Effective mass along ∇x from the ground state's density, in a simple cubic lattice with space group Pn3̄m

In the infinite continuum, H = −∇² + (∇²√ρ)/√ρ has ground state √ρ, where

ρ = 1 + 0.06 C₁ + 0.25 C₂ + 0.15 C₃
C₁ = cos(x + y) − cos(x − y) + cyclic
C₂ = cos x cos y cos z
C₃ = cos 2x sin y sin z + cyclic

For small k along ∇x the lowest band is φ|k|². Bound φ = m/m*, which is also a mean-field condensate's superfluid fraction at this density. “+ cyclic” adds the two images, under x → y → z → x, of all the terms before it in its sum.

Bounds are rounded outwards (lower ones down, upper ones up). Percentages come from the printed numbers.

For periodic u, the state √ρ exp(iκ(x + u)) has energy κ²J, where J = ⟨ρ|∇(x + u)|²⟩ is a mean over the cell. The best u is exact to order κ², so φ = min J. Subdividing the cell proves 0.18 ≤ ρ ≤ 1.28, so φ ≥ 0.18. By Cauchy–Schwarz, any conserved current also gives a lower bound. A uniform one gives φ ≥ 1/⟨1/ρ⟩ ≥ 0.95, and straight streamlines (Leggett) the mean of each line's harmonic mean, φ ≥ 0.96. At fixed x, ρ averages to 1, so no u(x) improves on φ ≤ 1.

Any u has a residual r = ∇·ρ∇(x + u), and correcting it would lower J by exactly ⟨r (−∇·ρ∇)⁻¹ r⟩. Replacing ρ there by its extremes puts the minimum between J − R/0.18 and J − R/1.28, where R = ⟨r (−∇²)⁻¹ r⟩. These 26 waves are needed, with −∇²f = tf:

wave | t | mean square
f₁ = cos x sin y + cos x sin z | 2 | 1/2
f₂ = sin x cos y cos z | 3 | 1/8
f₃ = sin 2x sin y sin z | 6 | 1/8
f₄ = cos x cos 2y sin z + cos x sin y cos 2z | 6 | 1/4
f₅ = sin 2x | 4 | 1/2
f₆ = sin 2y cos z + cos y sin 2z | 5 | 1/2
f₇ = sin 2x cos 2y + sin 2x cos 2z | 8 | 1/2
f₈ = cos 2x sin 2y cos z + cos 2x cos y sin 2z | 9 | 1/4
f₉ = sin x sin 2y sin 2z | 9 | 1/8
f₁₀ = cos 3x sin y + cos 3x sin z | 10 | 1/2
f₁₁ = cos x sin 3y + cos x sin 3z | 10 | 1/2
f₁₂ = sin 2x cos 2y cos 2z | 12 | 1/8
f₁₃ = cos 3y sin 2z + sin 2y cos 3z | 13 | 1/2
f₁₄ = cos 3x cos 2y sin z + cos 3x sin y cos 2z | 14 | 1/4
f₁₅ = sin 2x sin 3y sin z + sin 2x sin y sin 3z | 14 | 1/4
f₁₆ = cos x sin 3y cos 2z + cos x cos 2y sin 3z | 14 | 1/4
f₁₇ = sin 4x | 16 | 1/2
f₁₈ = sin 3x sin 2y sin 2z | 17 | 1/8
f₁₉ = cos 2x cos 3y sin 2z + cos 2x sin 2y cos 3z | 17 | 1/4
f₂₀ = cos 3x sin 3y + cos 3x sin 3z | 18 | 1/2
f₂₁ = sin 4x cos 2y + sin 4x cos 2z | 20 | 1/2
f₂₂ = sin 2x cos 4y + sin 2x cos 4z | 20 | 1/2
f₂₃ = cos 3x sin 3y cos 2z + cos 3x cos 2y sin 3z | 22 | 1/4
f₂₄ = sin 2x sin 3y sin 3z | 22 | 1/8
f₂₅ = sin 4x cos 2y cos 2z | 24 | 1/8
f₂₆ = sin 2x cos 4y cos 2z + sin 2x cos 2y cos 4z | 24 | 1/4

∇x·∇C₁ = −2 f₁, ∇x·∇C₂ = −f₂ and ∇x·∇C₃ = −2 f₃ + f₄. So u = 0 has r = −0.12 f₁ − 0.25 f₂ − 0.3 f₃ + 0.15 f₄ and R = 0.12²×(1/2)/2 + 0.25²×(1/8)/3 + 0.3²×(1/8)/6 + 0.15²×(1/4)/6 ≈ 0.009017, giving 0.949 ≤ φ ≤ 0.993, which gains nothing from below. Next vary u in f₁, f₂, f₃ and f₄.

−∇·(C₁∇f₁) = −f₁ − 6 f₃ + 3 f₄ − 2 f₅ + 2 f₇
−∇·(C₂∇f₁) = (1/2) f₆ + f₈
−∇·(C₃∇f₁) = −(1/4) f₁ − (1/2) f₃ − (1/4) f₄ + (1/2) f₇ + (3/4) f₁₀ − 2 f₁₂ − (5/4) f₁₄ + (5/4) f₁₅
−∇·(C₁∇f₂) = −(3/2) f₆ + (5/2) f₈ − (5/2) f₉
−∇·(C₂∇f₂) = (1/4) f₅ + (1/2) f₇ + (3/4) f₁₂
−∇·(C₃∇f₂) = (1/8) f₆ − (3/8) f₈ − (3/8) f₉ + (5/8) f₁₃ + (7/8) f₁₈ − (7/8) f₁₉
−∇·(C₁∇f₃) = −(3/2) f₁ + (5/2) f₄ − 2 f₅ + 3 f₇ + (7/2) f₁₀ − 4 f₁₂ − (9/2) f₁₄
−∇·(C₂∇f₃) = (3/4) f₉ + (5/4) f₁₈
−∇·(C₃∇f₃) = −(1/8) f₁ + (3/8) f₄ + (5/8) f₁₀ + (5/8) f₁₁ − (7/8) f₁₄ − (7/8) f₁₆ + f₁₇ − (9/8) f₂₀ − (5/4) f₂₁ + (11/8) f₂₃ + (3/2) f₂₅
−∇·(C₁∇f₄) = (3/2) f₁ + 5 f₃ − (5/2) f₄ − 3 f₇ − (7/2) f₁₁ + 8 f₁₂ − (9/2) f₁₅ + (9/2) f₁₆
−∇·(C₂∇f₄) = (1/2) f₆ + (3/4) f₈ + f₁₃ + (5/4) f₁₉
−∇·(C₃∇f₄) = −(1/8) f₁ + (3/4) f₃ + (3/8) f₄ + (1/2) f₅ − (1/2) f₇ − (5/8) f₁₀ + (5/8) f₁₁ + (7/8) f₁₄ − (7/4) f₁₅ − (7/8) f₁₆ + (9/8) f₂₀ + (5/4) f₂₂ − (11/8) f₂₃ + (11/4) f₂₄ − (3/2) f₂₆

With coefficients c₁, c₂, c₃ and c₄, J = 1 + 0.12 c₁ + 0.0625 c₂ + 0.075 c₃ − 0.075 c₄ + 0.95125 c₁² − 0.10875 c₁c₃ + 0.07125 c₁c₄ + 0.375 c₂² + 0.75 c₃² + 0.103125 c₃c₄ + 1.4765625 c₄². Near its minimum, u = −0.067 f₁ − 0.083 f₂ − 0.057 f₃ + 0.029 f₄ has J ≈ 0.99013 and
r = −0.0007975 f₁ − 0.001 f₂ + 0.0008925 f₃ + 0.0000225 f₄ − 0.0118675 f₅ − 0.00116375 f₆ + 0.041095 f₇ + 0.01909375 f₈ − 0.00643125 f₉ + 0.02757 f₁₀ + 0.008715 f₁₁ − 0.0321375 f₁₂ + 0.00053125 f₁₃ − 0.03924 f₁₄ + 0.028005 f₁₅ − 0.011505 f₁₆ + 0.00855 f₁₇ + 0.02870625 f₁₈ − 0.01995625 f₁₉ − 0.0145125 f₂₀ − 0.0106875 f₂₁ − 0.0054375 f₂₂ + 0.0177375 f₂₃ − 0.0119625 f₂₄ + 0.012825 f₂₅ + 0.006525 f₂₆.
Then R ≈ 0.000260 (its largest parts being 41% from f₇, 15% from f₁₀ and 11% from f₁₄), so 0.9886 ≤ φ ≤ 0.9900. The best u has the symmetry of ∇x·∇ρ, and all such waves up to a cutoff give:

symmetrized waves in u | J ≤ | φ ≥ | φ ≤ | width/(1 − φ) | time
6 with t ≤ 6 | 0.9902 | 0.9887 | 0.9900 | 13% | 1 ms
14 with t ≤ 12 | 0.98993 | 0.98927 | 0.98984 | 5.6% | 0.8 ms
32 with t ≤ 21 | 0.98980 | 0.98964 | 0.98978 | 1.4% | 1 ms
73 with t ≤ 38 | 0.989754 | 0.989742 | 0.989753 | 0.11% | 2 ms
161 with t ≤ 67 | 0.98975046 | 0.98974936 | 0.98975031 | 0.0093% | 3 ms
358 with t ≤ 116 | 0.98975012 | 0.98975007 | 0.98975012 | 0.00049% | 20 ms

So 1.01035602 ≤ m*/m ≤ 1.01035608. Second order in ρ − 1 gives 1 − 0.009017, which is provably too high, by about 12% of 1 − φ.

Changing the modulation gives:

ρ | second order | certified φ
1 + 0.03 C₁ + 0.125 C₂ + 0.075 C₃ | 0.9977 | [0.9976, 0.9977]
1 − 0.03 C₁ − 0.125 C₂ − 0.075 C₃ | 0.9977 | [0.9978, 0.9979]
1 + 0.25 C₂ + 0.15 C₃ | 0.9946 | [0.9945, 0.9946]
1 + 0.06 C₁ + 0.15 C₃ | 0.9936 | [0.9923, 0.9924]
1 + 0.06 C₁ + 0.25 C₂ | 0.9938 | [0.9936, 0.9937]